Raising a lower bound a few operators at a time: two N–H σ bonds and one lone pair of ammonia oxide

Ammonia oxide (H₃NO, SMILES [NH3+][O-]). Bond lengths in Å: N–H4, N–H5 1.04. We keep 6 electrons in 5 delocalized RHF/def2-SVP orbitals, named by their main parts, and freeze the other 12. Filled in the mean field: 1 = σ(N–H4) + σ(N–H5), 2 = σ(N–H4) − σ(N–H5), 3 = p(O). Empty: 4 = σ*(N–H5) + σ*(N–H4), 5 = σ*(N–H5) − σ*(N–H4).

Let a_p and b_p remove an up and a down electron from orbital p, and E_pq = a_p†a_q + b_p†b_q. Then H = Σ h_pq E_pq + ½ Σ (pq|rs) (E_pq E_rs − δ_qr E_ps) is defined by these rounded integrals, with h_pq = h_qp and (pq|rs) = (qp|rs) = (rs|pq). Any others are set to zero. That can drop small repulsion integrals, apart from their mean field, which we add to h. With that and the rounding, this H is only a model of the active space. Energies are in millihartree.
h11 = −3388, h22 = −3037, h33 = −2355, h44 = −2164, h55 = −2158, h13 = −14, h14 = −400, h15 = 5, h23 = −64, h24 = 8, h25 = 334, h34 = −12, h35 = 50
(11|11) = 708, (11|22) = 591, (11|33) = 320, (11|44) = 591, (11|55) = 559, (22|22) = 582, (22|33) = 352, (22|44) = 518, (22|55) = 552, (33|33) = 697, (33|44) = 299, (33|55) = 326, (44|44) = 542, (44|55) = 516, (55|55) = 560
(12|12) = 131, (13|13) = 15, (14|14) = 127, (15|15) = 49, (23|23) = 41, (24|24) = 58, (25|25) = 127, (34|34) = 10, (35|35) = 19, (45|45) = 112
(11|12) = −3, (11|13) = 20, (11|14) = 134, (11|23) = 71, (11|25) = −66, (11|34) = −3, (11|35) = 11, (22|12) = −9, (22|13) = 9, (22|14) = 78, (22|15) = −4, (22|23) = 52, (22|25) = −89, (22|45) = 6, (33|12) = 12, (33|13) = −19, (33|14) = 32, (33|15) = 4, (33|23) = −92, (33|24) = −8, (33|25) = −35, (33|34) = 17, (33|35) = −61, (33|45) = −7, (44|12) = −5, (44|13) = 15, (44|14) = 83, (44|23) = 59, (44|25) = −34, (44|34) = −4, (44|35) = 17, (55|13) = 12, (55|14) = 61, (55|23) = 54, (55|25) = −78, (55|34) = −5, (55|35) = 8
(12|13) = 38, (12|15) = 22, (12|23) = 5, (12|24) = −39, (12|34) = −17, (12|35) = 3, (12|45) = −102, (13|15) = 10, (13|23) = 12, (13|24) = −14, (13|34) = −8, (13|35) = 6, (13|45) = −33, (14|23) = 4, (14|24) = −3, (14|25) = −92, (14|34) = 6, (14|35) = −23, (15|24) = −49, (15|34) = −18, (15|35) = 4, (15|45) = −42, (23|34) = −7, (23|35) = 19, (23|45) = −6, (24|25) = 4, (24|34) = 20, (24|35) = −3, (24|45) = 56, (25|34) = −4, (25|35) = 28, (34|35) = −6, (34|45) = 24, (35|45) = −6

E₀ is the lowest energy of this finite-basis H for N↑ = 3 up and N↓ = 3 down electrons. Write u_p = a_p†a_p and d_p = b_p†b_p for the occupations. ⟨H⟩ is linear in the moments, the expectation values of normal-ordered products, which make up the reduced density matrices (RDMs). As H is real, we can take the state to be real, so that a product and its adjoint have the same moment. We also average every state over exchanging up and down, so that ⟨d1⟩ = ⟨u1⟩ and so on. Minimizing ⟨H⟩ over all values of the moments that meet a chosen set of necessary conditions is a semidefinite program, and gives a lower bound (the variational 2-RDM method, or bootstrap).

The N-representability conditions that we impose are:
- Sum rules: ⟨(N↑ − 3)X⟩ = ⟨(N↓ − 3)X⟩ = 0, where X is 1, a_p†a_q or b_p†b_q.
- Box bounds: a product of occupations has a moment between 0 and 1, and any other moment is within ±0.5.
- ⟨A†A⟩ ≥ 0 for each single operator A that is a product of one or two creators or annihilators.
- The square O†O has ⟨O†O⟩ ≥ 0 for every real combination O of the operators in a chosen basis, so that their moment matrix ⟨A†B⟩ is positive semidefinite. It has a block for each way of changing N↑ and N↓, up to exchanging them: a†a (with b†b and 1), a†b, aa, ba, a†a†, a†b†, a and a†. Complete blocks give the P (pair), Q (hole pair) and G (particle–hole) conditions.

This H is small enough to diagonalize, so we do that first. To make a trial state, we take the main kets of the exact lowest state, and optimize and round their amplitudes. This trial state, which we don't normalize, gives an upper bound. In its kets, pq creates the singlet pair a_p†b_q† + a_q†b_p†, and pp creates a_p†b_p†.
ψ = 500|11 22 33⟩ − 36|11 33 55⟩ − 30|22 33 44⟩ − 18|11 33 44⟩ − 16|12 33 45⟩ + 11|11 23 55⟩ − 11|22 33 55⟩ + 8|11 23 44⟩ − 7|11 22 55⟩ − 7|13 22 45⟩ + 7|14 25 33⟩ + 5|33 44 55⟩ − 4|11 22 44⟩ − 3|14 22 33⟩ + 2|11 22 45⟩ − 2|11 23 45⟩ + 2|13 22 44⟩ − |23 44 55⟩
Its energy is U ≈ −10931.584, and its correlation energy, counted from its first ket, is 37. The orbitals hold 1.98, 1.98, 2.00, 0.02 and 0.02 electrons. By the gap we mean U minus the lower bound, and by a gain or loss a rise or fall of the lower bound. We also solve with complete blocks beforehand, and use that bound and E₀ to judge our progress and decide when to stop.

We start with the operators that come nearest to annihilating ψ, those whose ⟨A†A⟩ in ψ is under 0.3 times its average over all states with this number and spin:
Block a†a: all but the constant, u1, u2, u3, a4†a1, a4†a2, a4†a3, a5†a1, a5†a2, a5†a3, d1, d2, d3, b4†b1, b4†b2, b4†b3, b5†b1, b5†b2 and b5†b3
Block a†b: all but a4†b1, a4†b2, a4†b3, a5†b1, a5†b2 and a5†b3
Block aa: all but a2a1, a3a1 and a3a2
Block ba: all but b1a1, b2a1, b3a1, b1a2, b2a2, b3a2, b1a3, b2a3 and b3a3
Block a†a†: all but a4†a5†
Block a†b†: all but a4†b4†, a4†b5†, a5†b4† and a5†b5†
Block a: a4, a5
Block a†: a1†, a2†, a3†
The bound is then −11917.

At each step we look for single operators or small groups that would rule out the current minimizer, and shortlist them, mainly by cheap estimates that use ψ. We try each candidate by solving again, and keep the one that raises the bound most per operator. Those that we show or work through are picked afterwards: the winner, and a sample that favours large gains and violations. Choices are made before rounding, and ties or very near ties are broken arbitrarily. Gains, losses and computed bounds follow from the rounded gaps, so a very small gain or loss shows as zero. Moments, matrix entries, weights and other diagnostics are each rounded from unrounded values, so they can disagree in the last digits, or show as zero when small. Numbers are computed in floating point unless they are called proved. Proved bounds are rounded outwards, and the windows between them come from the printed numbers, as do percentages. By the minimizer we mean the optimal moments, taken near their analytic centre if they aren't unique.

The dual solution is a certificate: it writes ⟨H⟩ as the bound plus nonnegative terms, such as weighted squares. A term's slack is its value in ψ, so the slacks add up to the gap and show where the bound, or ψ, falls short. In a tight certificate, an operator's square can therefore have a large weight only if the operator nearly annihilates ψ. A certificate's split into squares isn't unique, so squares that we quote in different places can come from different splits.

Step 1. The gap is 985. We try 30 candidates, and show 10.
Terms with most slack, taking at most one from each block: 368(0.5 − ⟨a1†b2†b5a4⟩) has 167; 254(0.5 + ⟨a1†b1†b4a4⟩) has 112; 254(0.5 + ⟨a2†b2†b5a5⟩) has 109.
(a) The minimizer has ⟨a1†b2†b4a4⟩ = 0.5 (0.00 in ψ; coefficient −12 in ⟨H⟩, counting every term with this moment), ⟨u2⟩ = 1, ⟨u4⟩ = 0, ⟨u1u4⟩ = 0 and ⟨u2u4⟩ = 0. For O = a1†a4 − 0.4 b4†b2,
⟨O†O⟩ = [⟨u4⟩ − ⟨u1u4⟩] + 0.16[⟨u2⟩ − ⟨u2u4⟩] − 0.8⟨a1†b2†b4a4⟩ = 0.00 + 0.16 − 0.40 = −0.24, against 0.16 in ψ.
Adding b4†b2 would constrain ⟨a1†b2†b4a5⟩, ⟨a1†a2†a5a4⟩, ⟨a2†b2†b4a4⟩, ⟨a2†b3†b4a4⟩ and 4 more, whose box-bound terms have slack 92 + 84 + 54 + 39 + 22 = 291. It gains 295.
(b) The minimizer has ⟨a2†a4⟩ = 0.5 (0.00 in ψ; coefficient 32 in ⟨H⟩), ⟨u2a1†a5⟩ = 0.5 (0.00 in ψ; coefficient −16 in ⟨H⟩), ⟨a1†a2†a5a4⟩ = 0.5 (0.01 in ψ; coefficient −172 in ⟨H⟩), ⟨u1u2⟩ = 1, ⟨u2u5⟩ = 0 and ⟨u1a2†a4⟩ = 0.5. For O = a1†a2 − a1†a4 + 0.7 a5†a2,
⟨O†O⟩ = [⟨u2⟩ − ⟨u1u2⟩] + [⟨u4⟩ − ⟨u1u4⟩] + 0.49[⟨u2⟩ − ⟨u2u5⟩] − 2[⟨a2†a4⟩ − ⟨u1a2†a4⟩] − 1.4⟨u2a1†a5⟩ − 1.4⟨a1†a2†a5a4⟩ = 0.00 + 0.00 + 0.49 + 0.00 − 0.70 − 0.70 = −0.91, against 0.48 in ψ.
Adding a5†a2 would constrain ⟨a1†b2†b5a4⟩, ⟨a2†b2†b5a5⟩, ⟨a1†a2†a5a4⟩, ⟨a2†b3†b5a5⟩ and 3 more, whose box-bound terms have slack 167 + 109 + 84 + 54 + 18 = 432. It gains 443.
(c) The minimizer has ⟨a1†b2†b4a4⟩ = 0.5 (0.00 in ψ; coefficient −12 in ⟨H⟩) and ⟨a1†b1†b4a4⟩ = −0.5 (−0.06 in ψ; coefficient 254 in ⟨H⟩). For A = a1†b1†, B = a1†b2† and C = a4†b4†,
⟨A†A⟩ = 1 − 2⟨u1⟩ + ⟨u1d1⟩ = 0
⟨A†B⟩ = −⟨a1†a2⟩ + ⟨d1a1†a2⟩ = 0, ⟨B†B⟩ = 1 − ⟨u1⟩ − ⟨u2⟩ + ⟨u1d2⟩ = 0
⟨A†C⟩ = ⟨a1†b1†b4a4⟩ = −0.5, ⟨B†C⟩ = ⟨a1†b2†b4a4⟩ = 0.5, ⟨C†C⟩ = 1 − 2⟨u4⟩ + ⟨u4d4⟩ = 1
So O = A − B + 0.7C has ⟨O†O⟩ = −0.91, against 0.41 in ψ.
Adding a4†b4† would constrain ⟨a1†b1†b4a4⟩, ⟨a2†b2†b4a4⟩, ⟨a2†b3†b4a4⟩, ⟨a1†b3†b4a4⟩ and 2 more, whose box-bound terms have slack 112 + 54 + 39 + 12 + 16 = 233. It gains 247.
Gains from other candidates: a4†a1 → 437; b4†b1 → 437; b5†b2 → 443; a4†b1 → 266; a4†b5† → 384; a4†b5†, a5†b4† and a5†b5† → 635; a5†b4† → 384.
We keep a5†a2.

In tables, O combines the new operators, and perhaps some already in the basis, so that its square has a negative average at the minimizer.

Step 2. The gap is 542. We try 29 candidates, and show 8.
Slack in each block or other part of the certificate, leaving out any that rounds to zero: box bounds 509, a†a 25, a†b 1, a†a† 5, a†b† 2.
Terms with most slack: 254(0.5 + ⟨a1†b1†b4a4⟩) has 112; 196(0.5 − ⟨a1†b2†b4a5⟩) has 92; 116(0.5 + ⟨a2†b2†b4a4⟩) has 54.
The off-diagonal moments that lower the minimizer's energy most, relative to ψ, are ⟨d1a1†a4⟩ = −0.5 (−0.01 in ψ; coefficient 536 in ⟨H⟩), ⟨u2a1†a4⟩ = −0.50 (−0.01 in ψ; coefficient 468 in ⟨H⟩), ⟨d2a1†a4⟩ = −0.50 (−0.01 in ψ; coefficient 312 in ⟨H⟩) and ⟨a1†b1†b4a4⟩ = −0.5 (−0.06 in ψ; coefficient 254 in ⟨H⟩).
The minimizer has ⟨a2†b2†b4a4⟩ = −0.5 (−0.04 in ψ; coefficient 116 in ⟨H⟩) and ⟨a1†b1†b4a4⟩ = −0.5 (−0.06 in ψ; coefficient 254 in ⟨H⟩). For A = a1†b1†, B = a2†b2† and C = a4†b4†,
⟨A†A⟩ = 1 − 2⟨u1⟩ + ⟨u1d1⟩ = 0.00
⟨A†B⟩ = ⟨a1†b1†b2a2⟩ = 0.00, ⟨B†B⟩ = 1 − 2⟨u2⟩ + ⟨u2d2⟩ = 0.00
⟨A†C⟩ = ⟨a1†b1†b4a4⟩ = −0.5, ⟨B†C⟩ = ⟨a2†b2†b4a4⟩ = −0.5, ⟨C†C⟩ = 1 − 2⟨u4⟩ + ⟨u4d4⟩ = 0.97
So O = A + B + 0.7C has ⟨O†O⟩ = −0.92, against 0.37 in ψ.
Adding a4†b4† would constrain ⟨a1†b1†b4a4⟩, ⟨a2†b2†b4a4⟩, ⟨a2†b3†b4a4⟩, ⟨a1†b3†b4a4⟩ and 2 more, whose box-bound terms have slack 112 + 54 + 39 + 12 + 16 = 233. It gains 222.
Other candidates:
add | O | ⟨O†O⟩ | in ψ | gain
a4†a1 | a3†a5 − a4†a1 + b2†b4 − b3†b4 | −2.0 | 1.0 | 203
b4†b2 | a1†a5 − a3†a4 − b3†b2 − b4†b2 | −2.0 | 0.89 | 196
a4†b1 | a2†b4 − a3†b4 + a3†b5 + a4†b1 | −2.0 | 1.0 | 239
b3a1 | b4a4 + b5a5 + 0.7 b3a1 | −0.92 | 0.50 | 93
b1a3 | b4a4 + b5a5 + 0.7 b1a3 | −0.92 | 0.50 | 93
b3a3 | b4a4 + b5a5 + 0.7 b3a3 | −0.91 | 0.48 | 40
a5†b4† | a1†b3† + a3†b1† + a3†b3† − a5†b4† | −2.0 | 0.92 | 184
We keep a4†b1. The new certificate has a4†b1 in the square of a1†b4 − 0.77 a2†b5 − 0.28 a3†b5 − 0.26 a4†b1 + …, with weight 488, and its cross terms with a4†b1 supply all of the coefficient 254 of ⟨a1†b1†b4a4⟩ in ⟨H⟩.

Step 3. The gap is 303. We try 29 candidates.
Off the diagonal, the energy is lowered most by ⟨a2†b2†b4a4⟩ = −0.5 (−0.04 in ψ; coefficient 116 in ⟨H⟩), ⟨a1†b1†b5a5⟩ = −0.5 (−0.02 in ψ; coefficient 98 in ⟨H⟩) and ⟨a1†b3†b5a4⟩ = 0.5 (0.01 in ψ; coefficient −92 in ⟨H⟩).
As a check, we then solve for each operator not yet in block a†a, with these gains: the constant → 0; u1 → 0; u2 → 0; u3 → 0; a4†a1 → 73; a4†a2 → 104; a4†a3 → 69; a5†a1 → 72; a5†a3 → 98; d1 → 0; d2 → 0; d3 → 0; b4†b1 → 51; b4†b2 → 104; b4†b3 → 69; b5†b1 → 72; b5†b2 → 2; b5†b3 → 85.
And for each not yet in block a†b: a4†b2 → 103; a4†b3 → 105; a5†b1 → 106; a5†b2 → 17; a5†b3 → 39.
And for each not yet in block aa: a2a1 → 0; a3a1 → 9; a3a2 → 0.
And for each not yet in block ba: b1a1 → 44; b2a1 → 1; b3a1 → 43; b1a2 → 1; b2a2 → 45; b3a2 → 37; b1a3 → 43; b2a3 → 37; b3a3 → 36.
And for each not yet in block a†a†: a4†a5† → 10.
And for each not yet in block a†b†: a4†b4† → 101; a4†b5† → 60; a5†b4† → 60; a5†b5† → 69.
The best of these is also the best of our candidates. We keep a5†b1.

Step 4. The gap is 196.5. We try 25 candidates, and show 10.
Terms with most slack: 116(0.5 + ⟨a2†b2†b4a4⟩) has 54; 80(0.5 + ⟨a2†b3†b4a4⟩) has 39; 38(0.5 + ⟨a3†b3†b5a5⟩) has 18.
Off the diagonal, the energy is lowered most by ⟨a2†b2†b4a4⟩ = −0.5 (−0.04 in ψ; coefficient 116 in ⟨H⟩), ⟨a2†b3†b4a4⟩ = −0.5 (−0.02 in ψ; coefficient 80 in ⟨H⟩) and ⟨a1†b2†b5a4⟩ = 0.10 (0.05 in ψ; coefficient −368 in ⟨H⟩).
The minimizer has ⟨a3†b3†b4a4⟩ = −0.5 (−0.01 in ψ; coefficient 20 in ⟨H⟩), ⟨a2†b2†b4a4⟩ = −0.5 (−0.04 in ψ; coefficient 116 in ⟨H⟩), ⟨u2⟩ = 0.98, ⟨u3⟩ = 0.99, ⟨u4⟩ = 0.02, ⟨u2d2⟩ = 0.96, ⟨u3d3⟩ = 0.98, ⟨u4d4⟩ = 0.01 and ⟨a2†b2†b3a3⟩ = 0.00. For O = a2†b2† + a3†b3† + 0.7 a4†b4†,
⟨O†O⟩ = [1 − 2⟨u2⟩ + ⟨u2d2⟩] + [1 − 2⟨u3⟩ + ⟨u3d3⟩] + 0.49[1 − 2⟨u4⟩ + ⟨u4d4⟩] + 2⟨a2†b2†b3a3⟩ + 1.4⟨a2†b2†b4a4⟩ + 1.4⟨a3†b3†b4a4⟩ = 0.00 + 0.00 + 0.48 + 0.00 − 0.70 − 0.70 = −0.92, against 0.43 in ψ.
Adding a4†b4† would constrain ⟨a2†b2†b4a4⟩, ⟨a2†b3†b4a4⟩ and ⟨a3†b3†b4a4⟩, whose box-bound terms have slack 54 + 39 + 10 = 103. It gains 91.4.
Other candidates:
add | O | ⟨O†O⟩ | in ψ | gain
a4†a2 | b2†b4 − b3†b5 + 0.7 a4†a2 | −0.92 | 0.43 | 96.7
a4†a3 | a1†a5 + b2†b4 + 0.7 a4†a3 | −0.92 | 0.47 | 66.5
a5†a3 | b2†b4 − b3†b5 − 0.7 a5†a3 | −0.92 | 0.46 | 48.2
b4†b2 | a2†a4 − a3†a5 + 0.7 b4†b2 | −0.92 | 0.43 | 96.7
a4†b2 | a3†b4 − 0.4 a4†b2 | −0.24 | 0.15 | 99.2
a5†b2 | a3†b4 + 0.4 a5†b2 | −0.24 | 0.16 | 19.6
b2a2 | b4a4 + 0.4 b2a2 | −0.23 | 0.13 | 44.9
b3a2 | b4a4 + 0.4 b3a2 | −0.23 | 0.15 | 35.6
a4†b5† | a3†b3† − 0.4 a4†b5† | −0.24 | 0.15 | 17.3
We keep a4†b2.

Step 5. The gap is 97.3. We try 28 candidates, and show 10.
Terms with most slack: 38(0.5 + ⟨a3†b3†b5a5⟩) has 18; the square of a1†b4 − 0.78 a2†b5 − 0.29 a3†b5 − 0.22 a4†b1 + … with weight 580 has 15.
Off the diagonal, the energy is lowered most by ⟨a3†b3†b5a5⟩ = −0.5 (−0.01 in ψ; coefficient 38 in ⟨H⟩), ⟨a1†b2†b4a5⟩ = 0.11 (0.03 in ψ; coefficient −196 in ⟨H⟩), ⟨a1†b1†b4a4⟩ = −0.11 (−0.06 in ψ; coefficient 254 in ⟨H⟩) and ⟨a2†b2†b5a5⟩ = −0.12 (−0.07 in ψ; coefficient 254 in ⟨H⟩).
The minimizer has ⟨a2†b3†b5a4⟩ = 0.5 (0.00 in ψ; coefficient −12 in ⟨H⟩), ⟨u2⟩ = 0.98, ⟨u4⟩ = 0.02, ⟨u2d5⟩ = 0.01 and ⟨u3d4⟩ = 0.01. For O = a3†b4 + 0.4 a5†b2,
⟨O†O⟩ = [⟨u4⟩ − ⟨u3d4⟩] + 0.16[⟨u2⟩ − ⟨u2d5⟩] − 0.8⟨a2†b3†b5a4⟩ = 0.01 + 0.16 − 0.40 = −0.23, against 0.16 in ψ.
Adding a5†b2 would constrain ⟨a2†b3†b5a4⟩, whose box-bound term has slack 6. It gains 19.1.
Other candidates:
add | O | ⟨O†O⟩ | in ψ | gain
a4†a1 | a3†a5 − 0.4 a4†a1 | −0.24 | 0.16 | 15.5
a5†a3 | b2†b4 − b3†b5 − 0.7 a5†a3 | −0.91 | 0.46 | 48.5
b5†b3 | a2†a4 − a3†a5 − 0.7 b5†b3 | −0.91 | 0.46 | 44.0
a4†b3 | a3†b4 − a3†b5 − 0.7 a4†b3 | −0.91 | 0.47 | 31.2
b3a2 | b5a4 − 0.4 b3a2 | −0.23 | 0.16 | 5.3
b3a3 | b4a4 + b5a5 + 0.7 b3a3 | −0.90 | 0.48 | 34.8
a4†b4†, a4†b5†, a5†b4† | a3†b3† + 0.3 a4†b4† − 0.3 a4†b5† − 0.3 a5†b4† | −0.64 | 0.26 | 35.4
a5†b4† | a3†b3† − 0.4 a5†b4† | −0.24 | 0.15 | 17.7
a5†b5† | a3†b3† + 0.4 a5†b5† | −0.25 | 0.15 | 18.9
We keep a5†a3.

Step 6. The gap is 48.8. We try 25 candidates, and show 8.
Terms with most slack: the square of a1†b4 − 0.78 a2†b5 − 0.28 a3†b5 − 0.21 a4†b1 + … with weight 590 has 15; the square of b2†b5 − 0.67 a1†a4 − 0.54 b1†b4 + 0.23 a5†a2 + … with weight 556 has 13; 20(0.5 + ⟨a3†b3†b4a4⟩) has 10.
Off the diagonal, the energy is lowered most by ⟨a1†b2†b4a5⟩ = 0.11 (0.03 in ψ; coefficient −196 in ⟨H⟩), ⟨a1†b1†b4a4⟩ = −0.11 (−0.06 in ψ; coefficient 254 in ⟨H⟩), ⟨a1†a2†a5a4⟩ = 0.08 (0.01 in ψ; coefficient −172 in ⟨H⟩) and ⟨a2†b2†b5a5⟩ = −0.11 (−0.07 in ψ; coefficient 254 in ⟨H⟩).
The minimizer has ⟨a3†b3†b4a4⟩ = −0.5 (−0.01 in ψ; coefficient 20 in ⟨H⟩), ⟨u3⟩ = 0.99, ⟨u4⟩ = 0.02 and ⟨u3u4⟩ = 0.02. For O = b3†b4 + 0.4 a4†a3,
⟨O†O⟩ = [⟨u4⟩ − ⟨u3u4⟩] + 0.16[⟨u3⟩ − ⟨u3u4⟩] + 0.8⟨a3†b3†b4a4⟩ = 0.00 + 0.16 − 0.40 = −0.24, against 0.15 in ψ.
Adding a4†a3 gains 11.9.
Other candidates:
add | O | ⟨O†O⟩ | in ψ | gain
b4†b1 | a1†a4 − b2†b5 − 0.2 a5†a2 + 0.2 b4†b1 | −0.034 | 0.033 | 6.1
b4†b3 | a3†a4 + 0.4 b4†b3 | −0.24 | 0.15 | 11.4
a4†b3 | a3†b4 − 0.4 a4†b3 | −0.24 | 0.15 | 12.9
a5†b2 | a2†b5 − 0.9 a1†b4 + 0.2 a4†b1 − 0.2 a5†b2 | −0.044 | 0.024 | 11.2
a5†b3 | a2†b5 − 0.9 a1†b4 + 0.2 a4†b1 − 0.1 a5†b3 | −0.0086 | 0.027 | 3.2
b3a3 | b4a4 + 0.4 b3a3 | −0.23 | 0.16 | 7.9
a4†b4† | a3†b3† + 0.4 a4†b4† | −0.24 | 0.15 | 10.6
We keep a4†b3.

Step 7. The gap is 35.9. We try 30 candidates, and show 9.
Slack by part: a†a 15.7, a†b 16.7, ba 0.5, a†a† 1.5, a†b† 1.5.
Off the diagonal, the energy is lowered most by ⟨a1†b2†b4a5⟩ = 0.10 (0.03 in ψ; coefficient −196 in ⟨H⟩), ⟨a1†b2†b5a4⟩ = 0.079 (0.046 in ψ; coefficient −368 in ⟨H⟩) and ⟨a1†b1†b4a4⟩ = −0.11 (−0.06 in ψ; coefficient 254 in ⟨H⟩).
The minimizer has ⟨a1†b2†b4a5⟩ = 0.101 (0.03 in ψ; coefficient −196 in ⟨H⟩), ⟨u2u4⟩ = 0.015 (0.006 in ψ), ⟨a1†a3†a5a4⟩ = −0.06 (0.00 in ψ; coefficient −20 in ⟨H⟩), ⟨u1⟩ = 0.98, ⟨u4⟩ = 0.018, ⟨u1u5⟩ = 0.02, ⟨u3u4⟩ = 0.017 and ⟨a2†b4†b3a4⟩ = −0.001. For O = a2†a4 + 0.7 b3†b4 − 0.1 b5†b1,
⟨O†O⟩ = [⟨u4⟩ − ⟨u2u4⟩] + 0.49[⟨u4⟩ − ⟨u3u4⟩] + 0.01[⟨u1⟩ − ⟨u1u5⟩] + 1.4⟨a2†b4†b3a4⟩ − 0.2⟨a1†b2†b4a5⟩ + 0.14⟨a1†a3†a5a4⟩ = 0.0030 + 0.0005 + 0.0096 − 0.0014 − 0.0202 − 0.0084 = −0.0169, against 0.0063 in ψ.
Adding b5†b1 gains 3.1.
Other candidates:
add | O | ⟨O†O⟩ | in ψ | gain
a4†a1 | a3†a5 − 0.7 a2†a5 + 0.6 b1†b4 + 0.2 a4†a1 | −0.022 | 0.026 | 6.2
a4†a1, b4†b1, b5†b2 | a2†a5 + 0.7 b2†b5 − 0.1 a4†a1 − 0.1 b4†b1 + 0.1 b5†b2 | −0.025 | 0.0090 | 11.3
a4†a2, a5†a1, b4†b2 | a1†a5 − b1†b5 + 0.2 a4†a2 − 0.2 b4†b2 − 0.02 a5†a1 | −0.052 | 0.047 | 6.0
b5†b2 | a1†a4 + b1†b4 − 0.2 b5†b2 − 0.16 a5†a2 | −0.011 | 0.037 | 3.8
b5†b3 | a3†a5 + 0.8 b1†b4 + 0.7 a1†a4 − 0.5 b2†b5 − 0.18 a5†a2 + 0.08 b5†b3 | −0.0019 | 0.022 | 0.2
a5†b2 | a2†b5 − 0.9 a1†b4 + 0.2 a4†b1 − 0.2 a5†b2 | −0.043 | 0.024 | 10.9
a4†b4†, a5†b5† | a2†b2† + 0.8 a1†b1† + 0.1 a4†b4† + 0.1 a5†b5† | −0.026 | 0.0004 | 1.8
a5†b5† | a2†b2† + 0.1 a5†b5† | −0.010 | 0.0021 | 1.3
We keep a5†b2. To see why a2†b5 and a5†b2 go together, note that a2†b5|11 33 55⟩ = −a5†b2|11 22 33⟩. These kets have amplitudes −36 and 500 in ψ, so they cancel in a2†b5 − 0.072 a5†b2. Its square averages to 0.0015 in ψ, against 0.0067 for a2†b5 alone. The new certificate has a5†b2 in the square of a1†b4 − 0.97 a2†b5 − 0.36 a3†b5 + 0.11 a5†b2 + …, with weight 443, and its cross terms with a5†b2 supply −102 of the coefficient −196 of ⟨a1†b2†b4a5⟩ in ⟨H⟩.

Step 8. The gap is 25.00. We try 29 candidates.
Off the diagonal, the energy is lowered most by ⟨a1†b1†b4a4⟩ = −0.12 (−0.06 in ψ; coefficient 254 in ⟨H⟩), ⟨a1†a2†a5a4⟩ = 0.10 (0.01 in ψ; coefficient −172 in ⟨H⟩) and ⟨a1†b2†b5a4⟩ = 0.077 (0.046 in ψ; coefficient −368 in ⟨H⟩).
As a check, we then solve for each operator not yet in block a†a, with these gains: the constant → 0.11; u1 → 0.12; u2 → 0.11; u3 → 0.09; a4†a1 → 8.01; a4†a2 → 0.93; a4†a3 → 0.82; a5†a1 → 2.02; d1 → 0.12; d2 → 0.11; d3 → 0.09; b4†b1 → 8.25; b4†b2 → 0.99; b4†b3 → 0.63; b5†b1 → 1.85; b5†b2 → 5.22; b5†b3 → 0.08.
And for each not yet in block a†b: a5†b3 → 2.80.
And for each not yet in block aa: a2a1 → 0.48; a3a1 → 0.00; a3a2 → 0.00.
And for each not yet in block ba: b1a1 → 0.07; b2a1 → 0.00; b3a1 → 0.00; b1a2 → 0.00; b2a2 → 0.00; b3a2 → 0.00; b1a3 → 0.00; b2a3 → 0.00; b3a3 → 0.00.
And for each not yet in block a†a†: a4†a5† → 1.61.
And for each not yet in block a†b†: a4†b4† → 0.51; a4†b5† → 0.18; a5†b4† → 0.18; a5†b5† → 0.94.
The best of these is also the best of our candidates. We keep b4†b1.

Step 9. The gap is 16.75. We try 28 candidates, and show 7.
(a) The minimizer has ⟨u3d3⟩ = 0.987 (0.997 in ψ) and ⟨a1†b2†b5a4⟩ = 0.09 (0.05 in ψ; coefficient −368 in ⟨H⟩). For A = a3†b3†, B = a1†b2† and C = a4†b5†,
⟨A†A⟩ = 1 − 2⟨u3⟩ + ⟨u3d3⟩ = 0.0002
⟨A†B⟩ = ⟨a1†b2†b3a3⟩ = 0.0007, ⟨B†B⟩ = 1 − ⟨u1⟩ − ⟨u2⟩ + ⟨u1d2⟩ = 0.0095
⟨A†C⟩ = ⟨a3†b3†b5a4⟩ = 0.021, ⟨B†C⟩ = ⟨a1†b2†b5a4⟩ = 0.089, ⟨C†C⟩ = 1 − ⟨u4⟩ − ⟨u5⟩ + ⟨u4d5⟩ = 0.98
So O = A + 0.5B − 0.07C has ⟨O†O⟩ = −0.0011, against 0.0025 in ψ.
Adding a4†b5† gains 0.09.
(b) The minimizer has ⟨a1†b2†b5a4⟩ = 0.09 (0.05 in ψ; coefficient −368 in ⟨H⟩) and ⟨a1†b1†b4a4⟩ = −0.10 (−0.06 in ψ; coefficient 254 in ⟨H⟩). For A = b1†b4, B = b2†b5, C = a4†a1 and D = a5†a2,
⟨A†A⟩ = ⟨u4⟩ − ⟨u1u4⟩ = 0.013
⟨A†B⟩ = −⟨a1†a5†a4a2⟩ = −0.008, ⟨B†B⟩ = ⟨u5⟩ − ⟨u2u5⟩ = 0.013
⟨A†C⟩ = ⟨a1†b1†b4a4⟩ = −0.096, ⟨B†C⟩ = ⟨a1†b2†b5a4⟩ = 0.089, ⟨C†C⟩ = ⟨u1⟩ − ⟨u1u4⟩ = 0.98
⟨A†D⟩ = ⟨a1†b2†b5a4⟩ = 0.089, ⟨B†D⟩ = ⟨a2†b2†b5a5⟩ = −0.095, ⟨C†D⟩ = −⟨a1†a5†a4a2⟩ = −0.01, ⟨D†D⟩ = ⟨u2⟩ − ⟨u2u5⟩ = 0.98
So O = A − B + 0.2C − 0.2D has ⟨O†O⟩ = −0.026, against 0.017 in ψ.
Adding a4†a1 gains 6.47.
Gains from other candidates: b4†b2 → 0.07; b5†b2 → 5.69; a5†b3 → 2.25; a5†b4† → 0.09; a5†b5† → 1.10.
We keep a4†a1.

Step 10. The gap is 10.28. We try 29 candidates, and show 7.
Slack by part: a†a 3.8, a†b 3.4, ba 0.5, a†a† 1.3, a†b† 1.3.
Terms with most slack: the square of a1†b4 − 0.48 a2†b5 − 0.43 a3†b5 − 0.13 a1†b5 + … with weight 695 has 1.9; the square of b2†b5 − 0.52 a1†a4 − 0.41 b1†b4 + 0.35 b3†b5 + … with weight 473 has 1.8.
Off the diagonal, the energy is lowered most by ⟨a1†b1†b4a4⟩ = −0.083 (−0.060 in ψ; coefficient 254 in ⟨H⟩), ⟨a2†b2†b5a5⟩ = −0.090 (−0.071 in ψ; coefficient 254 in ⟨H⟩) and ⟨a2†b2†b4a4⟩ = −0.07 (−0.04 in ψ; coefficient 116 in ⟨H⟩).
add | O | ⟨O†O⟩ | in ψ | gain
a4†a2, a5†a1 | b2†b4 − 0.8 b1†b5 + 0.1 a4†a2 − 0.1 a5†a1 | −0.0078 | 0.0050 | 2.74
a5†b3 | a1†b4 − 0.9 a3†b5 − 0.1 a4†b1 + 0.1 a5†b3 | −0.0088 | 0.0088 | 2.78
b1a1, b2a2 | b4a4 + 0.8 b5a5 + 0.1 b1a1 + 0.1 b2a2 | −0.021 | 0.0032 | 0.67
b2a2 | b4a4 + b5a5 + 0.2 b2a2 | −0.010 | 0.018 | 0.12
a4†b4† | a1†b1† + 0.6 a2†b2† + 0.1 a4†b4† | −0.012 | 0.0045 | 0.75
a4†b4†, a5†b5† | a1†b1† + 0.9 a2†b2† + 0.2 a4†b4† + 0.1 a5†b5† | −0.030 | 0.012 | 2.63
a5†b5† | a3†b3† + 0.7 a2†b2† + 0.1 a5†b5† | −0.011 | 0.0024 | 1.27
We keep a5†b3.

Step 11. The gap is 7.50. We try 29 candidates, and show 6.
Slack by part: a†a 2.7, a†b 2.1, ba 0.4, a†a† 1.3, a†b† 1.0.
Terms with most slack: the square of b2†b5 − 0.59 a1†a4 − 0.47 b1†b4 + 0.13 b3†b2 + … with weight 553 has 1.5; the square of a1†a4† + 0.45 a2†a5† − 0.12 a3†a5† + 0.03 a3†a4† + … with weight 361 has 1.3; the square of a2†b4 − 0.97 a1†b5 + 0.49 a1†b2 − 0.41 a4†b5 + … with weight 224 has 0.7.
Off the diagonal, the energy is lowered most by ⟨a1†b1†b4a4⟩ = −0.083 (−0.060 in ψ; coefficient 254 in ⟨H⟩), ⟨a2†b2†b5a5⟩ = −0.088 (−0.071 in ψ; coefficient 254 in ⟨H⟩) and ⟨d1a1†a4⟩ = −0.013 (−0.006 in ψ; coefficient 536 in ⟨H⟩).
add | O | ⟨O†O⟩ | in ψ | gain
a4†a2 | b2†b4 − 0.5 b1†b5 + 0.4 a2†a4 + 0.1 a4†a2 | −0.0022 | 0.0044 | 0.62
a4†a2, a5†a1 | b2†b4 − 0.9 b1†b5 + 0.1 a4†a2 − 0.1 a5†a1 | −0.0060 | 0.0047 | 1.39
b5†b1 | a1†a5 + 0.6 b1†b5 + 0.05 b5†b1 | −0.0014 | 0.0019 | 0.27
b5†b2 | (no short one found with round coefficients and a sizeable violation) | – | – | 0.85
b1a1, b2a2 | b4a4 + 0.9 b5a5 + 0.1 b1a1 + 0.1 b2a2 | −0.021 | 0.0034 | 0.65
a4†b4†, a5†b5† | a1†b1† + a2†b2† + 0.1 a4†b4† + 0.1 a5†b5† | −0.025 | 0.0001 | 1.56
We keep b5†b2. Note that a2†a5|11 33 55⟩ = b5†b2|11 22 33⟩. These kets have amplitudes −36 and 500 in ψ, so they cancel in a2†a5 + 0.072 b5†b2. Its square averages to 0.0028 in ψ, against 0.0079 for a2†a5 alone.

Steps 12 to 16, showing only what we keep:
step | gap | add | O | ⟨O†O⟩ | in ψ | gain
12 | 6.65 | a4†b4†, a5†b5† | a1†b1† + a2†b2† + 0.2 a4†b4† + 0.1 a5†b5† | −0.026 | 0.011 | 2.24
13 | 4.41 | a4†a2, a5†a1 | b2†b4 − 0.8 b1†b5 + 0.5 a2†a4 + 0.07 a4†a2 − 0.05 a5†a1 | −0.0037 | 0.0011 | 1.25
14 | 3.16 | a4†a3 | b2†b4 − 0.7 b1†b5 + 0.3 a2†a4 + 0.06 a4†a2 − 0.04 a5†a1 + 0.03 a4†a3 | −0.00074 | 0.00017 | 0.54
15 | 2.618 | b1a1, b2a2 | b4a4 + b5a5 + 0.1 b1a1 + 0.1 b2a2 | −0.017 | 0.0037 | 0.729
16 | 1.889 | d1 | b1†b4 − 0.9 b2†b5 − 0.11 a5†a2 + 0.1 a4†a1 + 0.04 d1 − 0.03 a5†a3 | −0.0010 | 0.0016 | 0.383

With 19 operators added, the bound is −10933.090 and the gap is 1.506. We stop here to keep the program small.

Gains from completing one block: a†a → 0.158; aa → 0.000; ba → 0.242; a†a† → 0.005; a†b† → 0.041.
Completing every block, which gives all of P, Q and G, would leave a gap of 1.066. Adding the T1 and T2 conditions as well, ⟨O†O + OO†⟩ ≥ 0 for every cubic O, would leave 0.130.

To see which of the first 15 choices still matter, we take each out of the final basis in turn:
operators | gain when added | loss if removed now
a5†a2 | 443 | 3.38
a4†b1 | 239 | 2.01
a5†b1 | 106 | 0.204
a4†b2 | 99.2 | 0.241
a5†a3 | 48.5 | 1.86
a4†b3 | 12.9 | 0.089
a5†b2 | 10.9 | 2.17
b4†b1 | 8.25 | 1.59
a4†a1 | 6.47 | 3.02
a5†b3 | 2.78 | 0.370
b5†b2 | 0.85 | 1.57
a4†b4†, a5†b5† | 2.24 | 2.06
a4†a2, a5†a1 | 1.25 | 2.06
a4†a3 | 0.54 | 0.754
b1a1, b2a2 | 0.729 | 0.767

Call an orbital full if it holds over 1.5 electrons in ψ, empty if under 0.5, and otherwise half-full. This is what the bound loses when a whole class of operators is taken out of the basis, leaving aside the constant and any linear operators:
takes electrons from | puts them into | operators | loss
full | full | 22 | 7.96
empty | full | 18 | 475
full | empty | 14 | 475
empty | empty | 12 | 7.45
empty, full | – | 18 | 0.079
empty, empty | – | 5 | 0.767
full, full | – | 2 | 0.767
– | full, full | 12 | 4.65
– | empty, full | 18 | 1.446
– | empty, empty | 2 | 2.06

The sum-of-squares certificate for the conditions that we chose, rounded to rational numbers and verified in exact arithmetic, proves E₀ ≥ −10933.090. These are some of its main squares:
weight | operator | slack
703 | b2†b5 − 0.77 b1†b4 + 0.33 a2†a5 + 0.16 b3†b5 + … | 0.17
562 | b2†b4 − 0.75 b1†b5 + 0.29 b3†b4 − 0.26 a1†a5 + … | 0.20
309 | a1†a2 − 0.87 a4†a5 + 0.69 b1†b2 − 0.62 b4†b5 + … | 0.39
257 | b1†b4 + 0.7 a1†a4 − 0.38 b3†b5 − 0.32 a3†a4 + … | 0.08
193 | a2†b5 − 0.97 a1†b4 + 0.25 a3†b4 − 0.22 a2†b4 + … | 0.04
160 | a1†b1† + 0.63 a2†b2† + 0.19 a1†b4† + 0.19 a2†b3† + … | 0.04
Since b2†b5 puts an electron into the nearly full σ(N–H4) − σ(N–H5), it nearly annihilates ψ, and its square averages to only 0.0079 there.
Since b2†b4 takes an electron from the nearly empty orbital 4, it nearly annihilates ψ, and its square averages to only 0.0028 there.
The operator a3†b4 − 0.4 a2†b4 puts an electron into the combination of orbitals φ3 − 0.4φ2 (where φ_p is orbital p), which already holds 1.00 up electrons. So its square averages to only 0.000066 in ψ, against 0.00056 for a3†b4 alone.

With the trial state, we have proved −10933.090 ≤ E₀ ≤ −10931.583, a window of 1.507, or 4.1% of ψ's correlation energy. Our earlier diagonalization gave E₀ ≈ −10931.713, so the lower bound is off by 1.377 and the upper by 0.130.